Bounding H² instead of H: seven Pauli strings on three qubits

Each site has a spin ½ with Pauli matrices X, Y, Z, and a string is a product of these. Enclose the lowest eigenvalue E₀ of
  (a) H = 2Y₁ + X₂ − 2X₁Y₂ − X₁X₃ + 2Z₁X₃ + 3X₂Z₃ + X₁Y₂X₃
  (b) H = −Y₁ + 2X₂ + X₁Y₂ − X₁X₃ − Z₁X₃ − X₂Z₃ + X₁Y₂X₃
  (c) H = Y₁ − 3X₂ + X₁Y₂ − 2X₁X₃ − 2Z₁X₃ + 3X₂Z₃ + 2X₁Y₂X₃

Bounds are rounded outwards (lower ones down, upper ones up). Percentages come from the rounded numbers as printed.

(a) A sum Σ aP of mutually anticommuting strings squares to Σ a², so it is at least −√(Σ a²). Splitting the terms into such groups,
  2Y₁ − X₁X₃ ≥ −√(4 + 1) = −√5
  X₂ + X₁Y₂X₃ ≥ −√(1 + 1) = −√2
  −2X₁Y₂ + 2Z₁X₃ + 3X₂Z₃ ≥ −√(4 + 4 + 9) = −√17
and E₀ ≥ −√2 − √5 − √17 ≥ −7.7734.

In H², only commuting pairs leave cross terms:
  2(2Y₁)(X₂) = 4Y₁X₂
  2(2Y₁)(3X₂Z₃) = 12Y₁X₂Z₃
  2(X₂)(−X₁X₃) = −2X₁X₂X₃
  2(X₂)(2Z₁X₃) = 4Z₁X₂X₃
  2(X₂)(3X₂Z₃) = 6Z₃
  2(−2X₁Y₂)(−X₁X₃) = 4Y₂X₃
  2(−2X₁Y₂)(X₁Y₂X₃) = −4X₃
  2(−X₁X₃)(X₁Y₂X₃) = −2Y₂
  2(3X₂Z₃)(X₁Y₂X₃) = −6X₁Z₂Y₃
So H² = 24 + 4Y₁X₂ + 12Y₁X₂Z₃ − 2X₁X₂X₃ + 4Z₁X₂X₃ + 6Z₃ + 4Y₂X₃ − 4X₃ − 2Y₂ − 6X₁Z₂Y₃.

Grouping again,
  4Y₁X₂ − 2Y₂ ≤ √(16 + 4) = 2√5
  −4X₃ + 12Y₁X₂Z₃ − 6X₁Z₂Y₃ ≤ √(16 + 144 + 36) = 14
  −2X₁X₂X₃ + 4Z₁X₂X₃ + 4Y₂X₃ + 6Z₃ ≤ √(4 + 16 + 16 + 36) = 6√2
Thus H² ≤ 38 + 6√2 + 2√5 and E₀ ≥ −7.1385.

For an upper bound, take the state (unnormalized, with Z = 1 on ↑):
  7|↑↑↑⟩ − 2|↑↑↓⟩ + (−5 − i)|↑↓↑⟩ + (1 + 2i)|↑↓↓⟩ + (−1 − 5i)|↓↑↑⟩ + (2 − 2i)|↓↑↓⟩ + 6i|↓↓↑⟩ − i|↓↓↓⟩ on sites 1, 2 and 3, with ⟨Y₁⟩ = −4/5, ⟨X₂⟩ = ⟨X₂Z₃⟩ = −26/31, ⟨X₁Y₂⟩ = 52/155, ⟨X₁X₃⟩ = 58/155, ⟨Z₁X₃⟩ = −46/155, ⟨X₁Y₂X₃⟩ = −56/155
This gives ⟨H⟩ = 2·(−4/5) − 26/31 − 2·(52/155) − 58/155 + 2·(−46/155) + 3·(−26/31) − 56/155 = −1078/155 ≤ −6.9548.

Hence −7.1385 ≤ E₀ ≤ −6.9548, a gap of 2.6% of the trial energy's depth below the spectrum's mean (at 0). Numerically (uncertified) E₀ ≈ −7.0262, so the lower bound has 61% of the slack.

(b) Grouping the terms,
  −Y₁ + X₁Y₂ ≥ −√(1 + 1) = −√2
  2X₂ + X₁Y₂X₃ ≥ −√(4 + 1) = −√5
  −X₁X₃ − Z₁X₃ − X₂Z₃ ≥ −√(1 + 1 + 1) = −√3
and E₀ ≥ −√2 − √3 − √5 ≥ −5.3824.

The cross terms are
  2(−Y₁)(2X₂) = −4Y₁X₂
  2(−Y₁)(−X₂Z₃) = 2Y₁X₂Z₃
  2(2X₂)(−X₁X₃) = −4X₁X₂X₃
  2(2X₂)(−Z₁X₃) = −4Z₁X₂X₃
  2(2X₂)(−X₂Z₃) = −4Z₃
  2(X₁Y₂)(−X₁X₃) = −2Y₂X₃
  2(X₁Y₂)(X₁Y₂X₃) = 2X₃
  2(−X₁X₃)(X₁Y₂X₃) = −2Y₂
  2(−X₂Z₃)(X₁Y₂X₃) = 2X₁Z₂Y₃
So H² = 10 − 4Y₁X₂ + 2Y₁X₂Z₃ − 4X₁X₂X₃ − 4Z₁X₂X₃ − 4Z₃ − 2Y₂X₃ + 2X₃ − 2Y₂ + 2X₁Z₂Y₃.

Grouping again,
  −4Y₁X₂ − 4X₁X₂X₃ − 4Z₁X₂X₃ − 2Y₂X₃ ≤ √(16 + 16 + 16 + 4) = 2√13
  −2Y₂ + 2Y₁X₂Z₃ ≤ √(4 + 4) = 2√2
  2X₃ − 4Z₃ + 2X₁Z₂Y₃ ≤ √(4 + 16 + 4) = 2√6
Thus H² ≤ 10 + 2√2 + 2√6 + 2√13 and E₀ ≥ −4.9939.

For an upper bound, take the state:
  (3 + i)|↑↑↑⟩ + 7|↑↑↓⟩ + (−2 − 2i)|↑↓↑⟩ + (−6 − i)|↑↓↓⟩ + (2 − i)|↓↑↑⟩ + (1 + 4i)|↓↑↓⟩ + (−1 − i)|↓↓↑⟩ + (−1 − 6i)|↓↓↓⟩ on sites 1, 2 and 3, with ⟨Y₁⟩ = ⟨X₂Z₃⟩ = 116/165, ⟨X₂⟩ = −152/165, ⟨X₁Y₂⟩ = −18/55, ⟨X₁X₃⟩ = 28/55, ⟨Z₁X₃⟩ = 4/11, ⟨X₁Y₂X₃⟩ = −52/165
This gives ⟨H⟩ = −116/165 + 2·(−152/165) − 18/55 − 28/55 − 4/11 − 116/165 − 52/165 = −262/55 ≤ −4.7636.

Hence −4.9939 ≤ E₀ ≤ −4.7636, a gap of 4.8% of the trial energy's depth below the spectrum's mean (at 0). Numerically E₀ ≈ −4.8040, so the lower bound has 82% of the slack.

(c) Grouping the terms,
  Y₁ + X₁Y₂ ≥ −√(1 + 1) = −√2
  −3X₂ + 2X₁Y₂X₃ ≥ −√(9 + 4) = −√13
  −2X₁X₃ − 2Z₁X₃ + 3X₂Z₃ ≥ −√(4 + 4 + 9) = −√17
and E₀ ≥ −√2 − √13 − √17 ≥ −9.1429.

The cross terms are
  2(Y₁)(−3X₂) = −6Y₁X₂
  2(Y₁)(3X₂Z₃) = 6Y₁X₂Z₃
  2(−3X₂)(−2X₁X₃) = 12X₁X₂X₃
  2(−3X₂)(−2Z₁X₃) = 12Z₁X₂X₃
  2(−3X₂)(3X₂Z₃) = −18Z₃
  2(X₁Y₂)(−2X₁X₃) = −4Y₂X₃
  2(X₁Y₂)(2X₁Y₂X₃) = 4X₃
  2(−2X₁X₃)(2X₁Y₂X₃) = −8Y₂
  2(3X₂Z₃)(2X₁Y₂X₃) = −12X₁Z₂Y₃
So H² = 32 − 6Y₁X₂ + 6Y₁X₂Z₃ + 12X₁X₂X₃ + 12Z₁X₂X₃ − 18Z₃ − 4Y₂X₃ + 4X₃ − 8Y₂ − 12X₁Z₂Y₃.

Grouping again,
  −8Y₂ + 6Y₁X₂Z₃ − 12X₁Z₂Y₃ ≤ √(64 + 36 + 144) = 2√61
  12X₁X₂X₃ + 12Z₁X₂X₃ − 4Y₂X₃ − 18Z₃ ≤ √(144 + 144 + 16 + 324) = 2√157
  −6Y₁X₂ + 4X₃ ≤ 10 (term by term)
Thus H² ≤ 42 + 2√61 + 2√157 and E₀ ≥ −9.0929.

For an upper bound, take the state:
  (3 − i)|↑↑↑⟩ + 7|↑↑↓⟩ + (1 − 2i)|↑↓↑⟩ + (6 − i)|↑↓↓⟩ + (2 + 2i)|↓↑↑⟩ + (2 − 5i)|↓↑↓⟩ + (1 − i)|↓↓↑⟩ + (1 − 6i)|↓↓↓⟩ on sites 1, 2 and 3, with ⟨Y₁⟩ = −122/177, ⟨X₂⟩ = 158/177, ⟨X₁Y₂⟩ = −44/177, ⟨X₁X₃⟩ = 30/59, ⟨Z₁X₃⟩ = 56/177, ⟨X₂Z₃⟩ = −46/59, ⟨X₁Y₂X₃⟩ = −74/177
This gives ⟨H⟩ = −122/177 − 3·(158/177) − 44/177 − 2·(30/59) − 2·(56/177) + 3·(−46/59) + 2·(−74/177) = −498/59 ≤ −8.4406.

Hence −9.0929 ≤ E₀ ≤ −8.4406, a gap of 7.7% of the trial energy's depth below the spectrum's mean (at 0). Numerically E₀ ≈ −8.4815, so the lower bound has 94% of the slack.